Using the spin of an open shell in a 2-RDM bound: 7 electrons in 6 orbitals of H₃C···F···CH₂OH with F 1.74 Å from C2 and 1.74 Å from C6

The reacting complex H₃C···F···CH₂OH, with F 1.74 Å from C2 and 1.74 Å from C6, in a straight line. Bond lengths in Å: C2–H3 1.08. We keep 7 electrons in 6 atom-centred combinations of ROHF/cc-pVDZ orbitals of the doublet, and freeze the other 28. They are 1 = p(F→C6), 2 = sp(C6→F), 3 = sp(C2→H3), 4 = s(H3), 5 = p(F), 6 = sp(C2).

H = Σ h_pq E_pq + ½ Σ (pq|rs)(E_pq E_rs − δ_qr E_ps), where E_pq = a_p†a_q + b_p†b_q, and a and b annihilate up and down electrons. Our bounds are for this finite model, defined by these rounded integrals, with h_pq = h_qp, (pq|rs) = (qp|rs) = (rs|pq) and all others zero. Repulsion integrals under 2 were replaced by their mean field. All energies are in millihartree.
h11 = −3784, h22 = −1929, h33 = −2523, h44 = −2014, h55 = −3662, h66 = −2518, h12 = −157, h13 = 6, h14 = −1, h15 = 5, h16 = 124, h23 = 3, h24 = −3, h25 = 1, h26 = 14, h34 = −418, h35 = −16, h36 = −155, h45 = −1, h46 = −27, h56 = −4
(11|11) = 977, (11|22) = 390, (11|33) = 285, (11|44) = 215, (11|55) = 837, (11|66) = 363, (22|22) = 656, (22|33) = 162, (22|44) = 139, (22|55) = 349, (22|66) = 184, (33|33) = 802, (33|44) = 499, (33|55) = 279, (33|66) = 583, (44|44) = 799, (44|55) = 215, (44|66) = 360, (55|55) = 888, (55|66) = 349, (66|66) = 611
(12|12) = 10, (15|15) = 48, (16|16) = 8, (25|25) = 4, (26|26) = 2, (34|34) = 16, (36|36) = 58, (46|46) = 7, (56|56) = 7
(11|12) = −21, (11|13) = 11, (11|14) = 5, (11|16) = 22, (11|23) = −2, (11|34) = −3, (11|35) = −3, (11|36) = 24, (11|45) = 2, (11|46) = 11, (22|12) = 5, (22|13) = 4, (22|14) = 2, (22|26) = −12, (22|36) = 7, (22|46) = 5, (33|13) = −4, (33|15) = −2, (33|16) = 4, (33|24) = 2, (33|26) = −13, (33|34) = 7, (33|35) = −7, (33|36) = 17, (33|46) = 5, (33|56) = 2, (44|13) = −3, (44|15) = −2, (44|16) = 2, (44|24) = 3, (44|26) = −3, (44|34) = 28, (44|35) = −3, (44|36) = 7, (44|46) = −18, (44|56) = 2, (55|12) = −17, (55|13) = 9, (55|14) = 3, (55|16) = 18, (55|26) = 2, (55|34) = −3, (55|35) = −3, (55|36) = 22, (55|45) = 2, (55|46) = 11, (66|13) = −3, (66|16) = −2, (66|26) = −16, (66|34) = −14, (66|36) = 20, (66|46) = 15
(15|25) = −2, (15|36) = −2, (16|36) = −3, (23|36) = −2, (25|56) = 3, (26|36) = −2, (34|36) = 3, (34|46) = −3

How cheaply can we narrow the window on the energy E of the lowest doublet, and how much comes from its spin alone? The variational 2-RDM (two-electron reduced density matrix) lower bound, or bootstrap, is a semidefinite program. Its unknowns are the one- and two-body moments (expectation values), and it minimizes ⟨H⟩ under conditions that the true state meets. The moments that it finds, the minimizer, need not be those of any state. They can be taken real, and averaged over spin rotations. For an open shell, averaging over rotations makes the program smaller but the bound weaker. We start with the sum rules ⟨N⟩ = 7, ⟨E_pq N⟩ = 7⟨E_pq⟩ and ⟨S²⟩ = ¾, and with ⟨O†O⟩ ≥ 0 for every O that removes two electrons (the P condition), adds two (Q) or moves one (G). Our plan from the start is to take the state with Sz = S in place of the average over rotations. In the first step we compare that with some cheap conditions, and then we set a target for the gap. At each later step we try further conditions, going on to larger ones, up to a limit, if none gains much. We shortlist them by their results, and from that list keep the cheapest that meets the target, or else the cheapest that gains at least half as much as the best.

For orbital 1, say, α1 = a1†a1, β1 = b1†b1, α1′ = 1 − α1, n1 = E11, m1 = 2 − n1, q1 = n1 − 1, S1 is its spin, and s1 projects on single occupation. A configuration lists the number of electrons in each orbital. The upper bound comes from a trial state, here the lowest doublet eigenvector, at −13154.412. Its main configurations, with their weights rounded down, are 111121 29.2%, 201121 15.7%, 112021 12.9%, 211120 8.1%, 110221 8.0%, 202021 6.4%. Numbers are computed in floating point unless they are called proved. Proved bounds are rounded outwards. Unproved energies and gains can be off by 1 in their last digit, as we round them so that they add up. Working uses the printed numbers, an expectation value given without working uses the unrounded moments, and a 0 may be a small number rounded.

Step 1. P, Q and G give −13161.108, which leaves a gap of 6.696. We show a few of the moments, rounded, in units of 10⁻⁴. We mostly pick ones that differ a lot from the trial state's, or that a test below depends on.
moment | meaning | trial state | minimizer
S1·S2 | spin correlation of p(F→C6) and sp(C6→F) | −2954 | −3000
S1·S4 | spin correlation of p(F→C6) and s(H3) | 47 | 105
S1·S6 | spin correlation of p(F→C6) and sp(C2) | −2033 | −2141
S3·S4 | spin correlation of sp(C2→H3) and s(H3) | −4318 | −4355
S3·S6 | spin correlation of sp(C2→H3) and sp(C2) | 174 | 352
S4·S6 | spin correlation of s(H3) and sp(C2) | −185 | −341
E61 | an electron from p(F→C6) to sp(C2) | −5151 | −5222
Against the trial state, the minimizer changes the terms of H that move no electrons by −7.60. Among the others, it saves most on moving an electron from p(F→C6) to sp(C2) (−2.99).

In this step we search separately for inequalities that involve the total spin, and reserve up to two numbered tests for them, even if other kinds of test promise more. To find the other numbered tests, we scan thousands of simple inequalities and equations at the minimizer, and pick a few that it breaks, favouring short ones with a large estimated gain.

(1) Let T = S3 + S4 + S5, the spin of sp(C2→H3), s(H3) and p(F), and R = S − T. They must couple to spin ½, so T·S = ½(S² + T² − R²) is 0 if T² = 0, and otherwise has these ranges: T² = ¾, −¼ to ¾; T² = 2, −½ to 1; T² = 15/4, −¾ to 5/4. So T² − T·S ≥ 0.
⟨T·R⟩ = ⟨S1·S3 + S2·S3 + S3·S6 + S1·S4 + S2·S4 + S4·S6 + S1·S5 + S2·S5 + S5·S6⟩ = −93 + 31 + 352 + 105 + 10 + (−341) + 0 + 1 + (−1) = 64
With T·S = T² + T·R, ⟨T² − T·S⟩ = ⟨−T·R⟩ = −64, which is impossible. The trial state gives 20.1. Mixing in 64/84.1 ≈ 76% of the trial state would repair it, so alone it can close at most that much of the gap.

(2) An odd number of electrons in p(F→C6), sp(C6→F) and sp(C2) leaves a net spin. With Y = q1 + q2 + q6 and T = S1 + S2 + S6, Y + 2Tz is odd, so its square is at least 1, and averaging over rotations gives 3Y² + 4T² ≥ 3.
⟨Y²⟩ = ⟨3 − s1 − s2 − s6 + 2 q1q2 + 2 q1q6 + 2 q2q6⟩ = 30000 − 5594 − 6796 − 7933 + 2(−2779) + 2(−1617) + 2(−391) = 103
⟨T²⟩ = ⟨¾ s1 + ¾ s2 + ¾ s6 + 2 S1·S2 + 2 S1·S6 + 2 S2·S6⟩ = ¾(5594) + ¾(6796) + ¾(7933) + 2(−3000) + 2(−2141) + 2(1171) ≈ 7302
⟨3Y² + 4T² − 3⟩ = 3(103) + 4(7302) − 30000 = −483, which is impossible. The trial state gives 110.

Erdahl's T2 condition is ⟨O†O + OO†⟩ ≥ 0 for any sum O of products of a creator followed by two annihilators. The three-body terms cancel. T2′ extends T2 by letting each of its two squares add its own single annihilators, on any of the same orbitals, to O.
(3) This tests the spins and occupations of sp(C2→H3), s(H3) and sp(C2) with the T2′ operators u = a3E36, v = E46a4 and w = m3a6, writing (u,v) for ⟨u†v + vu†⟩.
(u,u) = ⟨½ − ½ q3 + ½ s3 − 2 S3·S6⟩ = 6700
(v,v) = ⟨½ + ½ q4 + ½ s4 − 2 S4·S6⟩ = 8119
(w,w) = ⟨2 − 2 q3 − s3⟩ = 12120
(u,v) = ⟨−¼ + ¼ q3 − ¼ q4 + ¼ q3q4 + S3·S4⟩ = −7382
(u,w) = ⟨1 − q3 − ½ s3⟩ = 6060
(v,w) = ⟨−½ + ½ q3 − ½ q4 + ½ q3q4⟩ = −6053
For O = 13u + 11v − w, (O,O) = 169(6700) + 121(8119) + 12120 + 286(−7382) − 26(6060) − 22(−6053) = −8827, which is impossible. The trial state gives 14117. So alone it can close at most 8827/22944 ≈ 38% of the gap.

T1 is like T2, but for products of three annihilators. Braces limit O to some orbitals. Three sets in braces give the orbitals for each of O's three factors. Doublet or quartet limits O to that spin. We can ask that a few orbitals have a positive reduced density matrix, with only the electron numbers and spins that the other orbitals can complete. Its higher moments are new unknowns, shared with any other condition on those orbitals.
A condition's cost is its number of Lagrange multipliers: one for an equation or inequality, and r(r + 1)/2 for each spin block with r rows, which makes 2034 for P, Q and G. Its least eigenvalue is that of its matrix at the current minimizer, in the moments' units, with a row for each distinct product of operators. Its gain is the rise in the bound when we add it and solve again. A density matrix has a row for each allowed state. Higher moments are chosen to make the least eigenvalue as large as possible, even where kept conditions share them.
Instead of averaging over rotations, we can take the member |ψ⟩ of the multiplet with Sz = S. Its up and down moments are then separate unknowns, the sum rules say that N↑ − 4, N↓ − 3 and S₊ = Σ a_p†b_p annihilate it, and each block has one change in Sz instead of one spin.
To search for good orbitals for a type of condition, we estimate the gains of many choices, solve with up to three of the most promising, and list the best. Other candidates may just take the orbitals of a numbered test. In all we solve with 16 conditions, and list 10.
condition | cost | least eigenvalue | gain
(1) alone | 1 | – | 0.194
(3) alone | 1 | – | 0.096
(1) for every choice of orbitals | 10 | – | 0.194
(2) for every choice of orbitals | 20 | – | 0.151
density matrix of {1,2,6} | 104 | −12 | 2.618
(3) for every choice of orbitals | 120 | – | 0.096
quartet T2 on {1,2,3,6} | 300 | −96 | 0.774
T2 on {1,2,6} | 423 | −161 | 2.065
T1 on {1,2,4}{1,3,6}{2,3,4,6} | 721 | −99 | 4.174
P, Q and G for Sz = S | 5772 | – | 5.189
Taking Sz = S gains most in this table, but we put a low cap on the others' cost. Adding all of T1 instead would gain 5.528 at a cost of 2695. As planned, we take Sz = S from now on, and the gap falls to 1.507. We set a target of 0.15.

Step 2.
moment | meaning | trial state | minimizer
α2 − β2 | spin density of sp(C6→F) | 4352 | 4389
α6 − β6 | spin density of sp(C2) | 6826 | 6798
S3·S4 | spin correlation of sp(C2→H3) and s(H3) | −4318 | −4333
S3·S6 | spin correlation of sp(C2→H3) and sp(C2) | 174 | 246
E61 | an electron from p(F→C6) to sp(C2) | −5151 | −5171

The negative eigenvalues of the whole T1 matrix, over spin orbitals, add up to −409 in those units, with most weight on products of the orbitals 346 (10%), 134 (6%), 126 (6%) and 136 (6%). Those of T2 add up to −2079, led by 6†34 (3%), 3†34 (3%), 4†34 (3%) and 1†34 (3%).

(4) This tests the amplitude for moving an electron from sp(C2→H3) to s(H3) with the T2 operators u = b3†a3a4, v = b4†a3a4 and w = b6†a4a6.
(u,u) = ⟨α3β3′α4 + α3′β3α4′⟩ = ⟨β3 − α3β3 + α3α4 − β3α4⟩ = 17
(v,v) = ⟨α3α4β4′ + α3′α4′β4⟩ = ⟨β4 + α3α4 − α3β4 − α4β4⟩ = 30
(w,w) = ⟨α4α6β6′ + α4′α6′β6⟩ = ⟨β6 + α4α6 − α4β6 − α6β6⟩ = 3503
(u,v) = ⟨b4†b3 − b4†b3α3 − b4†b3α4⟩ = −16
(u,w) = ⟨a3†b6†b3a6⟩ = −160
(v,w) = ⟨a6†b4†b6a3⟩ = −96
For O = 16u + 10v + w, (O,O) = 256(17) + 100(30) + 3503 + 320(−16) + 32(−160) + 20(−96) = −1305, which is impossible. The trial state gives 1342.

(5) In a doublet, the spins of p(F→C6) and sp(C2) are correlated equally along every axis, since 3 S1z S6z − S1·S6 has spin 2, which can't couple ½ to ½.
⟨3 S1z S6z − S1·S6⟩ = ⟨½ α1α6 − ½ β1α6 − ½ α1β6 + a1†b6†b1a6 + ½ β1β6⟩ = ½(4062) − ½(6007) − ½(812) + 1365 + ½(8) = −9.5, which is impossible.

Spin-resolved P, Q and G count only the part of O|ψ⟩ whose spin equals its Sz = M ≥ 0. With O′ = [S₊, O] and O″ = [S₊, O′], its squared norm is ⟨O†O⟩ − ⟨O′†O′⟩/(2M + 2) + ⟨O″†O″⟩/(2(2M + 2)(2M + 3)). The quadrupole sum rules say that all two-body operators of spin 2 have zero expectation in a doublet.
We solve with 15 conditions, and list 11.
condition | cost | least eigenvalue | gain
T2 on {1,2} | 116 | 7.9 | 0.000
quadrupole sum rules | 120 | – | 0.201
density matrix of {3,4,6} | 218 | – | 0.338
T1 on {3,6}{3,6}{1,2,4,6} | 318 | −16 | 0.406
T2 on {3,4,6}†{4}{3,6} | 384 | −6.6 | 0.094
density matrices of all pairs | 390 | – | 0.000
T1 on {1,3,4,6} | 620 | −16 | 0.473
spin-resolved P | 786 | −20 | 0.052
spin-resolved Q | 786 | −32 | 0.047
T2 on {2,3,4,6}†{4}{3,4,6} | 884 | −9.8 | 0.141
spin-resolved G | 3294 | −32 | 0.417
We keep the density matrix of {3,4,6}, and the gap falls to 1.169.

Step 3. The unit is now 10⁻⁵.
moment | meaning | trial state | minimizer
q1q2 | excess electrons in p(F→C6) times excess electrons in sp(C6→F) | −29234 | −29091
α2 − β2 | spin density of sp(C6→F) | 43523 | 43653
α6 − β6 | spin density of sp(C2) | 68263 | 68048
S4·S6 | spin correlation of s(H3) and sp(C2) | −1850 | −2370
E61 | an electron from p(F→C6) to sp(C2) | −51511 | −51643

The negative eigenvalues of T1 add up to −3544, led by 126 (7%), 134 (7%), 346 (7%) and 345 (5%). Those of T2 add up to −17960, led by 2†16 (3%), 1†16 (3%), 1†12 (3%) and 4†34 (3%).

(6) This tests the amplitude for moving an electron from p(F→C6) to sp(C6→F) with the T2 operators u = a2†b1b6, v = a2†b2b6, w = a2†b3b6 and x = a6†b1b6.
(u,u) = ⟨β1α2′β6 + β1′α2β6′⟩ = ⟨α2 − β1α2 + β1β6 − α2β6⟩ = 3668
(v,v) = ⟨α2′β2β6 + α2β2′β6′⟩ = ⟨α2 − α2β2 − α2β6 + β2β6⟩ = 48026
(w,w) = ⟨α2′β3β6 + α2β3′β6′⟩ = ⟨α2 − α2β3 − α2β6 + β3β6⟩ = 24233
(x,x) = ⟨β1α6′β6 + β1′α6β6′⟩ = ⟨α6 − β1α6 + β1β6 − α6β6⟩ = 13757
(u,v) = ⟨−b2†b1α2 + b2†b1β6⟩ = −13343
(u,w) = ⟨−b3†b1α2 + b3†b1β6⟩ = 877
(u,x) = ⟨a6†a2 − a6†a2β1 − a6†a2β6⟩ = 4144
(v,w) = ⟨−b3†b2α2 + b3†b2β6⟩ = −143
(v,x) = ⟨−a6†b2†b1a2⟩ = −12940
(w,x) = ⟨−a6†b3†b1a2⟩ = 274
For O = 19u + 5v − w − x, (O,O) = 361(3668) + 25(48026) + 24233 + 13757 + 190(−13343) − 38(877) − 38(4144) − 10(−143) − 10(−12940) + 2(274) = −31802, which is impossible. The trial state gives 24688.

(7) In a doublet, the spins of sp(C6→F) and sp(C2) are correlated equally along every axis, since S2·S6 − 3 S2z S6z has spin 2, which can't couple ½ to ½.
⟨S2·S6 − 3 S2z S6z⟩ = ⟨−½ α2α6 + ½ β2α6 + ½ α2β6 − a2†b6†b2a6 − ½ β2β6⟩ = −½(37271) + ½(13864) + ½(7466) − (−7995) − ½(155) = −53, which is impossible.

We solve with 14 conditions, and list 10.
condition | cost | least eigenvalue | gain
T2 on {1,2} | 116 | 83 | 0.000
quadrupole sum rules | 120 | – | 0.190
T2 on {2,6}†{6}{1,2,3} | 384 | −104 | 0.056
density matrices of all pairs | 390 | – | 0.000
T1 on {1,3,4,6} | 620 | −91 | 0.195
spin-resolved P | 786 | −79 | 0.033
spin-resolved Q | 786 | −212 | 0.024
T2 on {1,2,6}†{1,2}{1,2,6} | 1212 | −122 | 0.094
T1 on {1,3}{2,3,6}{3,4,6} | 1212 | −133 | 0.314
spin-resolved G | 3294 | −234 | 0.315
We keep the quadrupole sum rules, and the gap falls to 0.979.

Step 4. The unit is now 10⁻⁴.
moment | meaning | trial state | minimizer
α4 − β4 | spin density of s(H3) | −187 | −205
α6 − β6 | spin density of sp(C2) | 6826 | 6809
S3·S6 | spin correlation of sp(C2→H3) and sp(C2) | 174 | 212
S4·S6 | spin correlation of s(H3) and sp(C2) | −185 | −226
E61 | an electron from p(F→C6) to sp(C2) | −5151 | −5163
Against the trial state, the minimizer changes the terms of H that move no electrons by −1.10. Among the others, it saves most on moving an electron from p(F→C6) to sp(C2) (−0.42), then an electron from p(F) to sp(C2→H3) (−0.33), then a pair from sp(C2→H3) to sp(C2) (−0.22).

The negative eigenvalues of T1 add up to −271, led by 134 (7%), 346 (7%), 246 (5%) and 146 (5%). Those of T2 add up to −1328, led by 4†34 (3%), 6†34 (3%), 3†34 (3%) and 1†34 (2%).

We solve with 18 conditions, and list 11.
condition | cost | least eigenvalue | gain
T2 on {1,2} | 116 | 8.6 | 0.000
density matrix of {1,2,6} | 218 | – | 0.072
T1 on {6}{3,6}{1,2,3,4,5} | 362 | −6.7 | 0.150
T1 on {1,3,4,6} | 620 | −8.1 | 0.177
spin-resolved Q | 786 | −5.7 | 0.023
spin-resolved P | 786 | −3.2 | 0.011
T2 on {3,4,6}†{1,2}{2,6} | 1020 | −12 | 0.071
T2 on {2,3,4,6}†{1,2,6}{1,2,6} | 2508 | −15 | 0.117
T1 on {1,2,3,4,6} | 2660 | −19 | 0.565
T2′ on {1,3,4,6}†{2,6}{1,2,6} | 3126 | −15 | 0.120
spin-resolved G | 3294 | −14 | 0.259
We keep T1 on {1,2,3,4,6}, and the gap falls to 0.414.

Step 5.
moment | meaning | trial state | minimizer
α2 − β2 | spin density of sp(C6→F) | 4352 | 4361
α6 − β6 | spin density of sp(C2) | 6826 | 6816
S1·S3 | spin correlation of p(F→C6) and sp(C2→H3) | −58 | −82
S1·S4 | spin correlation of p(F→C6) and s(H3) | 47 | 71
E35 | an electron from p(F) to sp(C2→H3) | 336 | 368

The negative eigenvalues of T1 add up to −60, led by 345 (10%), 346 (10%), 134 (8%) and 334 (4%). Those of T2 add up to −321, led by 6†34 (4%), 4†34 (3%), 3†34 (3%) and 3†45 (2%).

We solve with 13 conditions, and list 10.
condition | cost | least eigenvalue | gain
T2 on {1,2} | 116 | 7.8 | 0.000
density matrices of all pairs | 390 | – | 0.000
T1 on {3,4}{3,4}{1,2,4,5,6} | 526 | −1.9 | 0.038
spin-resolved P | 786 | −0.14 | 0.002
spin-resolved Q | 786 | −1.2 | 0.015
density matrices of {1,2,3}, {1,2,4}, {1,2,5} and {3,4,5} | 872 | – | 0.011
T2 on {3,4,5,6}†{3,4}{3,4,5} | 2136 | −1.1 | 0.001
T1 on {1,3,4,5,6} | 2660 | −3.3 | 0.144
spin-resolved G | 3294 | −9.4 | 0.054
T2 on {3,4,5,6}†{3,4,6}{3,4,5,6} | 7740 | −3.0 | 0.042
We keep T1 on {1,3,4,5,6}, and the gap falls to 0.270.

Step 6.
moment | meaning | trial state | minimizer
α3 − β3 | spin density of sp(C2→H3) | 232 | 234
α6 − β6 | spin density of sp(C2) | 6826 | 6821
S1·S3 | spin correlation of p(F→C6) and sp(C2→H3) | −58 | −66
S1·S4 | spin correlation of p(F→C6) and s(H3) | 47 | 56
E35 | an electron from p(F) to sp(C2→H3) | 336 | 353

The negative eigenvalues of T1 add up to −26, led by 345 (8%), 122 (5%), 346 (5%) and 166 (5%). Those of T2 add up to −148, led by 6†12 (3%), 1†16 (3%), 4†34 (2%) and 2†16 (2%).

We solve with 12 conditions, and list 10.
condition | cost | least eigenvalue | gain
density matrices of all pairs | 390 | – | 0.000
T1 on {1,2,5,6} | 620 | −0.53 | 0.007
spin-resolved P | 786 | −0.09 | 0.001
spin-resolved Q | 786 | −0.63 | 0.009
T2 on {1,2,3} | 1422 | 2.3 | 0.000
spin-resolved G | 3294 | −3.6 | 0.034
T2 on {1,2,3,4,5,6}†{1,2,6}{1,2,6} | 5598 | −0.38 | 0.000
T2 on {1,2,3,6} | 8432 | −0.81 | 0.008
all of T1 | 8610 | −2.8 | 0.142
T2 on {1,2,3,4,5,6}†{1,2,4,6}{1,2,4,6} | 18888 | −1.4 | 0.034
We keep all of T1, and the gap falls to 0.128.

That meets the target. All three spin-resolved conditions and the quadrupole sum rules, in place of our additions, would leave 0.975. Leaving out each addition in turn would lose 0.003, 0.014, 0.000, 0.000 and 0.142. So T1 on {1,2,3,4,6}, the costliest that the target can spare, could now be dropped, which would save 2660 and leave a gap of 0.128. For comparison, P, Q and G for Sz = S would leave 0.144 with all of T1 at a cost of 8610, or 0.008 with all of T2′ at a cost of 109632.

For the conditions that we kept, the Lagrange multipliers write H as a constant plus terms with nonnegative expectation values (a sum-of-squares certificate, too long to print). Rounding them and the trial state, checking in exact arithmetic and rounding the result outwards proves −13154.541 ≤ E ≤ −13154.412.
Evaluating the certificate in the trial state shows where the remaining gap is, rounded so as to add up: 0.002 in P, 0.012 in Q, 0.052 in G, 0.002 in the density matrix of {3,4,6} and 0.060 in all of T1. The other conditions have under 0.001 each.